Branching on symmetry in a 2-RDM bound: one C=N bond and two lone pairs of the molecule O=C1CC(O)=N1

The molecule C₃H₃NO₂ (SMILES O=C1CC(O)=N1, with its heavy atoms numbered from the left). Bond lengths in Å: C4–N 1.30. We keep 8 electrons in 6 localized RHF/6-31G orbitals, and freeze the other 36. Filled in the mean field: 1 = σ(C4–N), 2 = p(O5), 3 = sp(N), 4 = π(C4–N). Empty: 5 = π*(C4–N), 6 = σ*(C4–N).

H = Σ h_pq E_pq + ½ Σ (pq|rs)(E_pq E_rs − δ_qr E_ps), where E_pq = a_p†a_q + b_p†b_q, and a and b annihilate up and down electrons. Our bounds are for this finite model, defined by these rounded integrals, with h_pq = h_qp, (pq|rs) = (qp|rs) = (rs|pq) and all others zero. Repulsion integrals under 5 were replaced by their mean field. All energies are in millihartree.
h11 = −4491, h22 = −2868, h33 = −3707, h44 = −3471, h55 = −3081, h66 = −3153, h13 = −153, h16 = 287, h24 = −34, h25 = −150, h36 = 115, h45 = 229
(11|11) = 811, (11|22) = 299, (11|33) = 511, (11|44) = 541, (11|55) = 530, (11|66) = 721, (22|22) = 717, (22|33) = 216, (22|44) = 258, (22|55) = 364, (22|66) = 310, (33|33) = 759, (33|44) = 490, (33|55) = 413, (33|66) = 522, (44|44) = 490, (44|55) = 455, (44|66) = 520, (55|55) = 517, (55|66) = 533, (66|66) = 696
(13|13) = 27, (14|14) = 57, (15|15) = 25, (16|16) = 169, (24|24) = 8, (25|25) = 56, (34|34) = 45, (35|35) = 31, (36|36) = 40, (45|45) = 125, (46|46) = 26, (56|56) = 39
(11|16) = −35, (11|25) = 60, (11|36) = −54, (11|45) = −18, (22|16) = 46, (22|24) = 9, (22|25) = −122, (22|36) = −19, (22|45) = 62, (33|13) = 29, (33|16) = −133, (33|24) = −27, (33|25) = 46, (33|36) = 23, (33|45) = −145, (44|13) = 6, (44|16) = −52, (44|24) = −8, (44|25) = 51, (44|36) = −15, (44|45) = −58, (55|13) = −7, (55|16) = 27, (55|24) = 15, (55|25) = 39, (55|36) = −29, (55|45) = 33, (66|16) = −33, (66|25) = 56, (66|36) = −38, (66|45) = −18
(12|15) = 6, (12|46) = 5, (13|16) = −26, (13|36) = −18, (13|45) = −17, (14|23) = −5, (14|26) = 9, (14|34) = 22, (14|35) = −22, (14|46) = −6, (14|56) = 41, (15|34) = −11, (15|46) = 24, (15|56) = 11, (16|24) = 26, (16|36) = −17, (16|45) = 111, (23|34) = −7, (23|35) = 6, (24|25) = 5, (24|36) = −6, (24|45) = 30, (26|56) = 8, (34|35) = −36, (34|46) = −11, (34|56) = 10, (35|46) = 5, (35|56) = −14, (36|45) = −21

We want a narrow window on the energy E of the lowest singlet. Does symmetry help more than further positivity conditions? The variational 2-RDM (two-electron reduced density matrix) lower bound, or bootstrap, is a semidefinite program. Its unknowns are the one- and two-body moments (expectation values), and it minimizes ⟨H⟩ under conditions that the true state meets. The moments that it finds, the minimizer, need not be those of any state. They can be taken real, and averaged over spin rotations and the changes of orbitals' signs that leave H unchanged. We start with the sum rules ⟨N⟩ = 8, ⟨E_pq N⟩ = 8⟨E_pq⟩ and ⟨S²⟩ = 0, and with ⟨O†O⟩ ≥ 0 for every O that removes two electrons (the P condition), adds two (Q) or moves one (G). Our plan from the start is to branch on a symmetry. In the first step we compare that with some cheap conditions, and then we set a target for the gap. At each later step we try further conditions, going on to larger ones, up to a limit, if none gains much. We shortlist them by their results, and from that list keep the cheapest that meets the target, or else the cheapest that gains at least nine tenths as much as the best.

For orbital 1, say, α1 = a1†a1, β1 = b1†b1, α1′ = 1 − α1, n1 = E11, m1 = 2 − n1, S1 is its spin, and z1 and s1 project on zero and single occupation. A configuration lists the number of electrons in each orbital. The upper bound comes from a trial state, here the lowest singlet eigenvector, at −17362.062. Its main configurations, with their weights rounded down, are 222200 96.5%, 222020 1.6%, 122111 0.86%, 022202 0.34%, 222110 0.21%, 202220 0.11%. Numbers are computed in floating point unless they are called proved. Proved bounds are rounded outwards. Unproved energies and gains can be off by 1 in their last digit, as we round them so that they add up. Working uses the printed numbers, an expectation value given without working uses the unrounded moments, and a 0 may be a small number rounded.

Step 1. P, Q and G give −17363.672, which leaves a gap of 1.610. We show a few of the moments, rounded, in units of 10⁻⁵. We mostly pick ones that differ a lot from the trial state's, or that a test below depends on.
moment | meaning | trial state | minimizer
n5 | electrons in π*(C4–N) | 4924 | 5226
z2 | p(O5) empty | 120 | 131
m4n5 | holes in π(C4–N) times electrons in π*(C4–N) | 7836 | 8463
n5n6 | electrons in π*(C4–N) times electrons in σ*(C4–N) | 1096 | 1601
S2·S4 | spin correlation of p(O5) and π(C4–N) | −17 | −35
E61² | a pair from σ(C4–N) to σ*(C4–N) | −11873 | −12506
E51E64 | electrons from σ(C4–N) to π*(C4–N) and from π(C4–N) to σ*(C4–N) | 2697 | 2237
Against the trial state, the minimizer changes the terms of H that move no electrons by +2.93. Among the others, it saves most on moving two electrons from σ(C4–N) and π(C4–N) to π*(C4–N) and σ*(C4–N) (−1.22), then a pair from σ(C4–N) to σ*(C4–N) (−1.07), then a pair from π(C4–N) to π*(C4–N) (−0.79).

To find the numbered tests, we scan thousands of simple inequalities at the minimizer, and pick a few that it breaks, favouring short ones with a large estimated gain.

(1) X = α2′ + α4′ − β2′ takes integer values, so X(X − 1) ≥ 0.
⟨½X(X − 1)⟩ = ⟨β2′ − α2′β2′ + α2′α4′ − β2′α4′⟩ = 146 − 131 + 0 − 23 = −8, which is impossible. The trial state gives 1.9.

Erdahl's T1 condition is ⟨O†O + OO†⟩ ≥ 0 for any sum O of products of three annihilators. The three-body terms cancel. T2 is like T1, but for products of a creator followed by two annihilators. Braces limit O to some orbitals. Three sets in braces give the orbitals for each of O's three factors. Doublet or quartet limits O to that spin.
A condition's cost is its number of Lagrange multipliers: one for an equation or inequality, and r(r + 1)/2 for each spin block with r rows, which makes 2034 for P, Q and G. Its least eigenvalue is that of its matrix at the current minimizer, in the moments' units, with a row for each distinct product of operators. Its gain is the rise in the bound when we add it and solve again.
To search for good orbitals for a type of condition, we estimate the gains of many choices, solve with up to three of the most promising, and list the best. Other candidates may just take the orbitals of a numbered test. In all we solve with 8 conditions, and list 4.
condition | cost | least eigenvalue | gain
(1) for every choice of orbitals | 30 | – | 0.007
T1 on {5,6}{5,6}{1,3,4,6} | 111 | −68 | 0.093
T1 on {1,3,5,6} | 220 | −47 | 0.114
quartet T2 on {1,2,3,4,6}†{1,5,6}{4,5,6} | 465 | −113 | 0.529

Now consider symmetry. Every term of H changes the number of electrons in {1,3,6} by an even amount, so an eigenstate can be taken to have a definite parity there, which is that of the number of singly occupied orbitals.
{1,3,6} is even in the trial state, which requires four inequalities. The minimizer does worst on s1 + s3 − s6 ≥ 0, with ⟨s1 + s3 − s6⟩ = 891 + 122 − 1002 = 11, which passes this test.

We can ask that a few orbitals have a positive reduced density matrix, with only the electron numbers and spins that the other orbitals can complete. Its higher moments are new unknowns, shared with any other condition on those orbitals.
We can add the density matrix of such a set with both parities, or branch: solve once with only its even states and once with only its odd ones, and take the lower of the two bounds.
orbitals | both parities | even | odd | gain
{1,3,6} | −17363.363 | −17363.352 | −17010.127 | 0.320
As planned, we branch on {1,3,6}, which gains less than the best of the conditions above, even though we put a low cap on their cost. The density matrix with both parities already gives 0.309 of that gain. Adding all of T1 instead would gain 0.759 at a cost of 2695. The odd branch is already above the trial state, so only the even one needs more work, and its gap is 1.290. We set a target of 0.15. From now on, a density matrix keeps only the states that can occur in that branch.

Step 2.
moment | meaning | trial state | minimizer
z2 | p(O5) empty | 120 | 132
m4n5 | holes in π(C4–N) times electrons in π*(C4–N) | 7836 | 8523
n5n6 | electrons in π*(C4–N) times electrons in σ*(C4–N) | 1096 | 1482
S2·S6 | spin correlation of p(O5) and σ*(C4–N) | 1 | 26
E61E54 | electrons from σ(C4–N) to σ*(C4–N) and from π(C4–N) to π*(C4–N) | −17133 | −17594

(2) The spin of σ*(C4–N) can couple to p(O5) only while that holds one electron, and S2·S6 is −¾ in a singlet and ¼ in a triplet. So S2·S6 ≤ ¼ s2.
⟨¼ s2 − S2·S6⟩ = ¼(29) − 26 = −18.75, which is impossible. The trial state gives 5.9. Mixing in 18.75/24.65 ≈ 76% of the trial state would repair it, so alone it can close at most that much of the gap.

(3) W = S2·S4 − S2·S6 vanishes unless p(O5) has an unpaired electron. If only orbital 4 has one too, W ≥ −¾, and if only 6 has, W ≥ −¼. If both have, W is 0 in the quartet and ±½√3 in the doublets. So, rounding down, W ≥ −⅞ s2.
⟨⅞ s2 + S2·S4 − S2·S6⟩ = ⅞(29) + (−34) − 26 ≈ −35, which is impossible. The trial state gives 5.4.

A density matrix has a row for each allowed state. Higher moments are chosen to make the least eigenvalue as large as possible, even where kept conditions share them.
We solve with 17 conditions, and list 10.
condition | cost | least eigenvalue | gain
(3) alone | 1 | – | 0.012
(2) alone | 1 | – | 0.006
density matrix of {2,6} | 15 | −9.6 | 0.006
density matrix of {2,4,6} | 80 | −4.9 | 0.022
T2 on {4,5}†{5}{1,3,6} | 99 | −136 | 0.069
T1 on {1,4,5,6} | 220 | −69 | 0.030
quartet T2 on {1,4,5,6} | 300 | −148 | 0.289
density matrix of {1,4,5,6} | 364 | −14 | 0.677
quartet T2 on {1,3,4,5,6}†{1,5,6}{4,5,6} | 465 | −161 | 0.439
quartet T2 on {1,2,3,4,6}†{1,5,6}{4,5,6} | 465 | −113 | 0.360
We keep the density matrix of {1,4,5,6}, and the gap falls to 0.613.

Step 3.
moment | meaning | trial state | minimizer
m4 | holes in π(C4–N) | 4546 | 4652
n5 | electrons in π*(C4–N) | 4924 | 5053
z4 | π(C4–N) empty | 1669 | 1725
S2·S4 | spin correlation of p(O5) and π(C4–N) | −17 | −26
E61E54 | electrons from σ(C4–N) to σ*(C4–N) and from π(C4–N) to π*(C4–N) | −17133 | −17505

(4) This tests the spins and occupations of σ(C4–N), π(C4–N) and π*(C4–N) with the T2 operators u = b4†a4a5, v = b2†a2a5, w = b1†a1a5 and x = b1†a1a4, writing (u,v) for ⟨u†v + vu†⟩.
(u,u) = ⟨α4β4′α5 + α4′β4α5′⟩ = ⟨α4′ − α4′β4′ − α4′α5 + β4′α5⟩ = 2326 − 1725 − 2270 + 1755 = 86
(v,v) = ⟨α2β2′α5 + α2′β2α5′⟩ = ⟨α2′ − α2′β2′ − α2′α5 + β2′α5⟩ = 145 − 128 − 145 + 143 = 15
(w,w) = ⟨α1β1′α5 + α1′β1α5′⟩ = ⟨α1′ − α1′β1′ − α1′α5 + β1′α5⟩ = 855 − 384 − 196 + 333 = 608
(x,x) = ⟨α1β1′α4 + α1′β1α4′⟩ = ⟨β1′ − α1′β1′ + α1′α4′ − β1′α4′⟩ = 855 − 384 + 136 − 348 = 259
(u,v) = ⟨−a2†b4†b2a4⟩ = −17
(u,w) = ⟨−a1†b4†b1a4⟩ = −212
(u,x) = ⟨a5†b1†b4a1⟩ = −21
(v,w) = ⟨−a1†b2†b1a2⟩ = −1
(v,x) = 0
(w,x) = ⟨−a5†a4α1′ + a5†a4β1′⟩ = −(−27) + (−6) = 21
For O = 14u + 13v + 5w + x, (O,O) = 196(86) + 169(15) + 25(608) + 259 + 364(−17) + 140(−212) + 28(−21) + 130(−1) + 26(0) + 10(21) = −1526, which is impossible. The trial state gives 613. So alone it can close at most 1526/2139 ≈ 71% of the gap.

We solve with 12 conditions, and list 7.
condition | cost | least eigenvalue | gain
(4) alone | 1 | – | 0.021
(4) with any coefficients | 10 | −4.0 | 0.023
density matrix of {1,3,5,6} | 159 | −2.5 | 0.348
quartet T2 on {1,3,5,6} | 300 | −5.6 | 0.032
doublet T1 on {3,5}{1,5,6}{1,4,5,6} | 351 | −16 | 0.020
T2 on {2}†{2,4,5}{1,3,4,5,6} | 429 | −9.2 | 0.008
quartet T2 on {1,3,4,5,6}†{1,5,6}{4,5,6} | 465 | −12 | 0.019
The last addition has cut the gain of quartet T2 on {1,3,4,5,6}†{1,5,6}{4,5,6} from 0.439 to 0.019. We keep the density matrix of {1,3,5,6}, and the gap falls to 0.265.

Step 4. The unit is now 10⁻⁴.
moment | meaning | trial state | minimizer
m1 | holes in σ(C4–N) | 166 | 169
n5 | electrons in π*(C4–N) | 492 | 497
n6 | electrons in σ*(C4–N) | 186 | 190
E61² | a pair from σ(C4–N) to σ*(C4–N) | −1187 | −1199
E61E54 | electrons from σ(C4–N) to σ*(C4–N) and from π(C4–N) to π*(C4–N) | −1713 | −1728
Against the trial state, the minimizer changes the terms of H that move no electrons by +0.762. Among the others, it saves most on moving two electrons from σ(C4–N) and π(C4–N) to π*(C4–N) and σ*(C4–N) (−0.286), then a pair from σ(C4–N) to σ*(C4–N) (−0.204), then a pair from π(C4–N) to π*(C4–N) (−0.099).

T2′ extends T2 by letting each of its two squares add its own single annihilators, on any of the same orbitals, to O.
We solve with 31 conditions, and list 12. From a long list like this one we also drop some at random, but never the best of all.
condition | cost | least eigenvalue | gain
density matrix of {2,4,5} | 49 | −0.11 | 0.007
density matrix of {1,2,4,5} | 159 | −0.07 | 0.030
quartet T2 on {1,3,5,6} | 300 | 0.05 | 0.000
quartet T2 on {1,3,6}†{1,4,5,6}{3,4,5,6} | 465 | −0.27 | 0.015
quartet T2 on {1,3,4,6}†{1,4,5,6}{3,4,5,6} | 820 | −0.66 | 0.019
doublet T1 | 2485 | −1.0 | 0.016
T2′ on {1,2,4,6}†{2,4,5}{4,5,6} | 2511 | −0.38 | 0.006
all of T1 | 2695 | −1.0 | 0.016
T2′ on {2,4,5,6} | 2928 | −0.15 | 0.003
quartet T2 | 4095 | −1.9 | 0.057
T2′ on {1,3,4,5,6} | 10455 | −1.8 | 0.056
T2′ on {1,2,3,4,6}†{1,4,5,6}{1,2,3,4,5,6} | 17363 | −3.4 | 0.116
We keep T2′ on {1,2,3,4,6}†{1,4,5,6}{1,2,3,4,5,6}, and the gap falls to 0.149.

That meets the target. Without branching, the same additions and the density matrix of {1,3,6} with both parities would leave 0.156. For comparison, the even branch would leave 0.739 with all of T1 at a cost of 2695, or 0.043 with all of T2′ at a cost of 30201.

For the conditions that we kept, the Lagrange multipliers write H as a constant plus terms with nonnegative expectation values (a sum-of-squares certificate, too long to print). Rounding them and the trial state, checking in exact arithmetic and rounding the result outwards proves that the odd branch is at least −17010.128, and that −17362.212 ≤ E ≤ −17362.062.
Evaluating the certificate in the trial state shows where the remaining gap is, rounded so as to add up: 0.008 in P, 0.006 in Q, 0.091 in G, 0.007 in the density matrix of {1,4,5,6}, 0.004 in the density matrix of {1,3,5,6} and 0.033 in T2′ on {1,2,3,4,6}†{1,4,5,6}{1,2,3,4,5,6}. The other condition has under 0.001.